Cutting planes from counting electrons and coupling spins: 6 electrons in 6 orbitals of triplet carbon suboxide with its C2–C3–C4 angle at 165°

Triplet carbon suboxide (C₃O₂, SMILES O=C=C=C=O, with its heavy atoms numbered from the left), with its C2–C3–C4 angle set to 165°. It lies in the yz plane. Bond lengths in Å: O1–C2, C4–O5 1.19; C2–C3, C3–C4 1.30. We keep 6 electrons in 6 localized ROHF/6-31G orbitals of the triplet, and freeze the other 28. Filled in the mean field: 1 = σ(C2–C3), 2 = πx(C2–C3–C4). Half filled: 3 = pz(C3), 4 = px(O1) − px(C2) + px(C4) − px(O5). Empty: 5 = πx*(C2–C3–C4), 6 = σ*(C2–C3).

H = Σ h_pq E_pq + ½ Σ (pq|rs)(E_pq E_rs − δ_qr E_ps), where E_pq = a_p†a_q + b_p†b_q, and a and b annihilate up and down electrons. Our bounds are for this finite model, defined by these rounded integrals, with h_pq = h_qp, (pq|rs) = (qp|rs) = (rs|pq) and all others zero. Repulsion integrals under 2 were replaced by their mean field. All energies are in millihartree.
h11 = −3487, h22 = −2591, h33 = −2428, h44 = −1837, h55 = −1967, h66 = −2099, h13 = −5, h16 = 111, h24 = 149, h25 = 278, h36 = −11, h45 = 171
(11|11) = 750, (11|22) = 476, (11|33) = 446, (11|44) = 357, (11|55) = 445, (11|66) = 716, (22|22) = 457, (22|33) = 403, (22|44) = 333, (22|55) = 421, (22|66) = 485, (33|33) = 440, (33|44) = 301, (33|55) = 379, (33|66) = 458, (44|44) = 349, (44|55) = 358, (44|66) = 364, (55|55) = 427, (55|66) = 467, (66|66) = 736
(12|12) = 54, (13|13) = 44, (14|14) = 25, (15|15) = 22, (16|16) = 148, (23|23) = 17, (24|24) = 73, (25|25) = 89, (26|26) = 27, (34|34) = 3, (35|35) = 10, (36|36) = 27, (45|45) = 119, (46|46) = 15, (56|56) = 37
(11|13) = 7, (11|16) = 8, (11|24) = −90, (11|25) = −64, (11|36) = 10, (11|45) = −89, (22|16) = −50, (22|25) = −74, (33|13) = −11, (33|16) = −67, (33|25) = −74, (33|36) = 4, (44|13) = 5, (44|16) = 28, (44|25) = 27, (55|16) = −22, (55|25) = −34, (66|13) = 8, (66|16) = 2, (66|24) = −82, (66|25) = −70, (66|36) = 7, (66|45) = −92
(12|14) = −30, (12|15) = −9, (12|23) = −3, (12|26) = −15, (12|35) = 6, (12|46) = −15, (12|56) = 41, (13|16) = 7, (13|25) = 6, (13|36) = −24, (13|45) = −2, (14|15) = −7, (14|26) = −5, (14|35) = −2, (14|46) = 17, (14|56) = −23, (15|23) = 3, (15|26) = 23, (15|35) = −2, (15|46) = −12, (15|56) = −6, (16|24) = −42, (16|25) = 74, (16|36) = 8, (16|45) = −55, (23|26) = 2, (23|35) = −11, (23|56) = −2, (24|36) = −7, (24|45) = 86, (26|35) = −2, (26|46) = −10, (26|56) = −12, (35|56) = 4, (36|45) = −7, (46|56) = −14

How far can a lower bound on the energy E of the lowest triplet be raised by linear inequalities that can be derived by hand, with no new matrix conditions? The variational 2-RDM (two-electron reduced density matrix) lower bound, or bootstrap, is a semidefinite program. Its unknowns are the one- and two-body moments (expectation values), and it minimizes ⟨H⟩ under conditions that the true state meets. The moments that it finds, the minimizer, need not be those of any state. They can be taken real, and averaged over spin rotations and the changes of orbitals' signs that leave H unchanged. For an open shell, averaging over rotations makes the program smaller but the bound weaker. We start with the sum rules ⟨N⟩ = 6, ⟨E_pq N⟩ = 6⟨E_pq⟩ and ⟨S²⟩ = 2, and with ⟨O†O⟩ ≥ 0 for every O that removes two electrons (the P condition), adds two (Q) or moves one (G). At each step we try several further conditions, and keep the cheapest that gains at least half as much as the best.

For orbital 1, say, α1 = a1†a1, β1 = b1†b1, α1′ = 1 − α1, n1 = E11, m1 = 2 − n1, q1 = n1 − 1, S1 is its spin, and z1, s1 and d1 project on zero, single and double occupation. A configuration lists the number of electrons in each orbital. The upper bound comes from a trial state, here the lowest triplet eigenvector, at −10245.391. Its main configurations, with their weights rounded down, are 221100 95.6%, 211110 2.7%, 201120 0.75%, 111111 0.32%, 021102 0.22%, 121011 0.09%. Numbers are computed in floating point unless they are called proved. Proved bounds are rounded outwards. Unproved energies and gains can be off by 1 in their last digit, as we round them so that they add up. Working uses the printed numbers, an expectation value given without working uses the unrounded moments, and a 0 may be a small number rounded.

Step 1. P, Q and G give −10258.988, which leaves a gap of 13.597. We show a few of the moments, rounded, in units of 10⁻³. We mostly pick ones that differ a lot from the trial state's, or that a test below depends on.
moment | meaning | trial state | minimizer
q3 | excess electrons in pz(C3) | 0 | 45
q4 | excess electrons in orbital 4 | −1 | −43
s3 | pz(C3) singly occupied | 1000 | 954
z2 | πx(C2–C3–C4) empty | 8 | 19
S2·S3 | spin correlation of πx(C2–C3–C4) and pz(C3) | 7 | 17
E52 | an electron from πx(C2–C3–C4) to πx*(C2–C3–C4) | 22 | 35
E61E52 | electrons from σ(C2–C3) to σ*(C2–C3) and from πx(C2–C3–C4) to πx*(C2–C3–C4) | −98 | −125
Against the trial state, the minimizer changes the terms of H that move no electrons by +12.96. Among the others, it saves most on moving an electron from πx(C2–C3–C4) to πx*(C2–C3–C4) (−5.56), then two electrons from σ(C2–C3) and πx(C2–C3–C4) to πx*(C2–C3–C4) and σ*(C2–C3) (−5.12), then a pair from πx(C2–C3–C4) to πx*(C2–C3–C4) (−5.12).

To find the numbered tests, we scan thousands of simple inequalities at the minimizer, and pick a few that it breaks, favouring short ones with a large estimated gain. For contrast, we sometimes add one that it meets.

(1) While pz(C3) holds one electron, the other orbitals have spin ½ or 3/2, to make 1 in all. Then S3·S = ½(S² + S3² − (S − S3)²) is 1 or −½. So S3·S ≤ s3.
⟨S3·S⟩ = ⟨¾ s3 + S1·S3 + S2·S3 + S3·S4 + S3·S5 + S3·S6⟩ = ¾(954) + 2 + 17 + 238 + 15 + 2 = 989.5
⟨s3 − S3·S⟩ = 954 − 989.5 = −35.5, which is impossible. The trial state gives 3.3.

(2) Let F be the part of H on πx(C2–C3–C4), pz(C3) and πx*(C2–C3–C4), with the mean field of electrons outside (2 in orbital 1, 1 in orbital 4), which makes h22 = −1396.5, h33 = −1280.5, h55 = −800.5, h23 = 0, h25 = 143 and h35 = 0.
Diagonalizing it for each number of electrons and spin that can occur there, and rounding down to eighths, shows that F is at least: (0, 0) 0, (1, ½) −1429.125, (2, 0) −2355.625, (2, 1) −2301.875, (3, ½) −2835, (3, 3/2) −2390.5, (4, 0) −2900.125, (4, 1) −2508.875, (5, ½) −2197.625, (6, 0) −1051.
With X = n2 + n3 + n5 − 3 and T = S2 + S3 + S5, it follows that F ≥ L = −2946.125 − 151 X + 197 X² + 148 T². This is a subsystem constraint.
As plain numbers, the minimizer has ⟨F⟩ = −2819.31, ⟨X⟩ = 0.0434, ⟨X²⟩ = 0.0457 and ⟨T²⟩ = 0.834, so ⟨F − L⟩ = −2819.31 + 2946.125 + 151(0.0434) − 197(0.0457) − 148(0.834) ≈ 0.93, so it holds. The trial state gives 3.32.

(3) Let T = S3 + S6, the spin of pz(C3) and σ*(C2–C3), and R = S − T. They must couple to spin 1, so T·S = ½(S² + T² − R²) is 0 if T² = 0, and otherwise has these ranges: T² = ¾, −½ to 1; T² = 2, −1 to 2. So 4 T² − 3 T·S ≥ 0.
⟨T²⟩ = ⟨¾ s3 + ¾ s6 + 2 S3·S6⟩ = ¾(954) + ¾(4) + 2(2) = 722.5
⟨T·R⟩ = ⟨S1·S3 + S2·S3 + S3·S4 + S3·S5 + S1·S6 + S2·S6 + S4·S6 + S5·S6⟩ = 2 + 17 + 238 + 15 + (−3) + 3 + 3 + (−3) = 272
With T·S = T² + T·R, ⟨4 T² − 3 T·S⟩ = ⟨T² − 3 T·R⟩ = 722.5 − 3(272) = −93.5, which is impossible. The trial state gives 24. Mixing in 93.5/117.5 ≈ 80% of the trial state would repair it, so alone it can close at most that much of the gap.

(4) The spin of pz(C3) can couple to πx(C2–C3–C4) only while that holds one electron, and S2·S3 is −¾ in a singlet and ¼ in a triplet. So S2·S3 ≤ ¼ s2.
⟨¼ s2 − S2·S3⟩ = ¼(28) − 17 = −10, which is impossible. The trial state gives 1.3.

A condition's cost is its number of Lagrange multipliers: one for an equation or inequality, and r(r + 1)/2 for each spin block with r rows, which makes 2034 for P, Q and G. Its gain is the rise in the bound when we add it and solve again.
condition | cost | gain
(1) alone | 1 | 3.647
(3) alone | 1 | 2.830
(4) alone | 1 | 1.050
(1) for every choice of orbitals | 6 | 3.656
(3) for every choice of orbitals | 15 | 3.384
(4) for every choice of orbitals | 30 | 2.154
We keep (1) alone, and the gap falls to 9.950.

Step 2. The unit is now 10⁻⁴.
moment | meaning | trial state | minimizer
d6 | σ*(C2–C3) doubly occupied | 26 | 57
q3 | excess electrons in pz(C3) | 0 | 122
s3 | pz(C3) singly occupied | 9999 | 9877
z1 | σ(C2–C3) empty | 25 | 53
E61E52 | electrons from σ(C2–C3) to σ*(C2–C3) and from πx(C2–C3–C4) to πx*(C2–C3–C4) | −980 | −1232

(5) X = α1′ + α4 + β6 − β1′ − α6 takes integer values, so X(X − 1) ≥ 0.
⟨½X(X − 1)⟩ = ⟨β1′ + α6 − α1′β1′ + α1′α4 − β1′α4 − α1′α6 + β1′α6 + α1′β6 − β1′β6 − α4α6 + α4β6 − α6β6⟩ = 77 + 77 − 53 + 27 − 46 − 75 + 57 + 57 − 75 − 47 + 28 − 57 = −30, which is impossible. The trial state gives 22.5. So alone it can close at most 30/52.5 ≈ 57% of the gap.

(6) W = S1·S6 − 3 S2·S6 vanishes unless σ*(C2–C3) has an unpaired electron. If only orbital 1 has one too, W ≥ −¾, and if only 2 has, W ≥ −¾. If both have, W is −½ in the quartet and ½ ± ½√13 in the doublets. So, rounding down, W ≥ −(11/8) s6.
⟨(11/8) s6 + S1·S6 − 3 S2·S6⟩ = (11/8)(39) + (−27) − 3(27) ≈ −54, which is impossible. The trial state gives 23.8. So alone it can close at most 54/77.8 ≈ 69% of the gap.

(7) The spin of σ*(C2–C3) can't pair fully with σ(C2–C3) and πx*(C2–C3–C4) at once. They have spin j ≤ 1, and its product with a spin ½ is at least −(j + 1)/2. So S6·(S1 + S5) ≥ −s6.
⟨s6 + S1·S6 + S5·S6⟩ = 39 + (−27) + (−35) = −23, which is impossible. The trial state gives 12.3. So alone it can close at most 23/35.3 ≈ 65% of the gap.

A triangle inequality says that the probabilities of an occupation pattern on three spin orbitals and of its opposite have a nonnegative sum.
condition | cost | gain
(5) alone | 1 | 0.536
(6) alone | 1 | 0.276
(7) alone | 1 | 0.180
(3) alone | 1 | 0.000
(3) for every choice of orbitals | 15 | 0.431
(5) for every choice of orbitals | 60 | 0.536
(7) for every choice of orbitals | 60 | 0.263
(6) for every choice of orbitals | 120 | 0.871
all triangle inequalities | 440 | 0.650
The last addition has cut the gain of (3) from 2.830 to 0.000. We keep (5) alone, and the gap falls to 9.414.

Step 3.
moment | meaning | trial state | minimizer
d6 | σ*(C2–C3) doubly occupied | 26 | 58
q3 | excess electrons in pz(C3) | 0 | 80
s3 | pz(C3) singly occupied | 9999 | 9919
S1·S5 | spin correlation of σ(C2–C3) and πx*(C2–C3–C4) | 10 | 29
E61E52 | electrons from σ(C2–C3) to σ*(C2–C3) and from πx(C2–C3–C4) to πx*(C2–C3–C4) | −980 | −1185

(8) W = S5·S6 − 2 S2·S6 vanishes unless σ*(C2–C3) has an unpaired electron. If only orbital 5 has one too, W ≥ −¾, and if only 2 has, W ≥ −½. If both have, W is −¼ in the quartet and ¼ ± ½√7 in the doublets. So, rounding down, W ≥ −(9/8) s6.
⟨(9/8) s6 + S5·S6 − 2 S2·S6⟩ = (9/8)(33) + (−32) − 2(24) ≈ −43, which is impossible. The trial state gives 25.8. So alone it can close at most 43/68.8 ≈ 62% of the gap.

(9) The spin of πx*(C2–C3–C4) can couple to σ(C2–C3) only while that holds one electron. So S1·S5 ≤ ¼ s1.
⟨¼ s1 − S1·S5⟩ = ¼(52) − 29 = −16, which is impossible. The trial state gives 3.7. So alone it can close at most 16/19.7 ≈ 81% of the gap.

condition | cost | gain
(8) alone | 1 | 0.176
(9) alone | 1 | 0.185
(8) and (9) | 2 | 0.414
(9) for every choice of orbitals | 30 | 0.603
(8) for every choice of orbitals | 120 | 0.387
(6) for every choice of orbitals | 120 | 0.463
all triangle inequalities | 440 | 0.114
We keep (8) and (9), and the gap falls to 9.000.

Step 4.
moment | meaning | trial state | minimizer
q3 | excess electrons in pz(C3) | 0 | 94
s3 | pz(C3) singly occupied | 9999 | 9905
S2·S3 | spin correlation of πx(C2–C3–C4) and pz(C3) | 65 | 129
S3·S5 | spin correlation of pz(C3) and πx*(C2–C3–C4) | 71 | 108
E61E52 | electrons from σ(C2–C3) to σ*(C2–C3) and from πx(C2–C3–C4) to πx*(C2–C3–C4) | −980 | −1188
Against the trial state, the minimizer changes the terms of H that move no electrons by +8.33. Among the others, it saves most on moving two electrons from σ(C2–C3) and πx(C2–C3–C4) to πx*(C2–C3–C4) and σ*(C2–C3) (−3.34), then a pair from πx(C2–C3–C4) to πx*(C2–C3–C4) (−3.18), then an electron from σ(C2–C3) to σ*(C2–C3) (−2.10).

(10) The spin of pz(C3) can couple to πx*(C2–C3–C4) only while that holds one electron. So S3·S5 ≤ ¼ s5.
⟨¼ s5 − S3·S5⟩ = ¼(306) − 108 = −31.5, which is impossible. The trial state gives 8.4. So alone it can close at most 31.5/39.9 ≈ 79% of the gap.

(11) W = S2·S4 − 3 S2·S3 vanishes unless πx(C2–C3–C4) has an unpaired electron. If only orbital 4 has one too, W ≥ −¾, and if only 3 has, W ≥ −¾. If both have, W is −½ in the quartet and ½ ± ½√13 in the doublets. So, rounding down, W ≥ −(11/8) s2.
⟨(11/8) s2 + S2·S4 − 3 S2·S3⟩ = (11/8)(284) + (−114) − 3(129) = −110.5, which is impossible. The trial state gives 87. So alone it can close at most 110.5/197.5 ≈ 56% of the gap.

condition | cost | gain
(10) alone | 1 | 0.036
(11) alone | 1 | 0.078
(10) for every choice of orbitals | 30 | 0.225
(11) for every choice of orbitals | 120 | 0.098
(6) for every choice of orbitals | 120 | 0.098
all triangle inequalities | 440 | 0.151
We keep (10) for every choice of orbitals, and the gap falls to 8.775.

Step 5. The unit is now 10⁻⁵.
moment | meaning | trial state | minimizer
q3 | excess electrons in pz(C3) | 1 | 1108
s3 | pz(C3) singly occupied | 99989 | 98883
m1n6 | holes in σ(C2–C3) times electrons in σ*(C2–C3) | 1494 | 2392
S1·S3 | spin correlation of σ(C2–C3) and pz(C3) | 1 | 121
E61E52 | electrons from σ(C2–C3) to σ*(C2–C3) and from πx(C2–C3–C4) to πx*(C2–C3–C4) | −9795 | −11824

(12) X = β3 + α6 − α1′ takes integer values, so X(X − 1) ≥ 0.
⟨½X(X − 1)⟩ = ⟨α1′ − α1′β3 − α1′α6 + β3α6⟩ = 725 − 401 − 700 + 316 = −60, which is impossible. The trial state gives 69. So alone it can close at most 60/129 ≈ 47% of the gap.

condition | cost | gain
(12) alone | 1 | 0.030
(12) for every choice of orbitals | 60 | 0.060
(11) for every choice of orbitals | 120 | 0.009
all triangle inequalities | 440 | 0.234
We keep all triangle inequalities, and the gap falls to 8.541.

Erdahl's T1 condition is ⟨O†O + OO†⟩ ≥ 0 for any sum O of products of three annihilators. The three-body terms cancel. T2 is like T1, but for products of a creator followed by two annihilators. T2′ extends T2 by letting each of its two squares add its own single annihilators, on any of the same orbitals, to O.
These five additions cost 474, and close 37% of the gap. Leaving out each addition in turn would lose 2.092, 0.000, 0.000, 0.308 and 0.234. So (8) and (9), for one, could now be dropped. For comparison, P, Q and G would leave 2.648 with all of T1 at a cost of 2695, or 0.646 with all of T2′ at a cost of 30201. On top of all of T2′, our inequalities would still gain 0.006, so it doesn't imply them all.

For the member of the multiplet with Sz = S, which S₊ annihilates, instead of the average over rotations, P, Q and G alone would cost 5772 and leave an energy gap of 1.688.

For the conditions that we kept, the Lagrange multipliers write H as a constant plus terms with nonnegative expectation values (a sum-of-squares certificate, too long to print). Rounding them and the trial state, checking in exact arithmetic and rounding the result outwards proves −10253.933 ≤ E ≤ −10245.390.
Evaluating the certificate in the trial state shows where the remaining gap is, rounded so as to add up: 1.185 in P, 0.449 in Q, 5.598 in G, 0.411 in (1), 0.058 in (8) and (9), 0.228 in (10) for every choice of orbitals and 0.612 in all triangle inequalities. The other condition has under 0.001.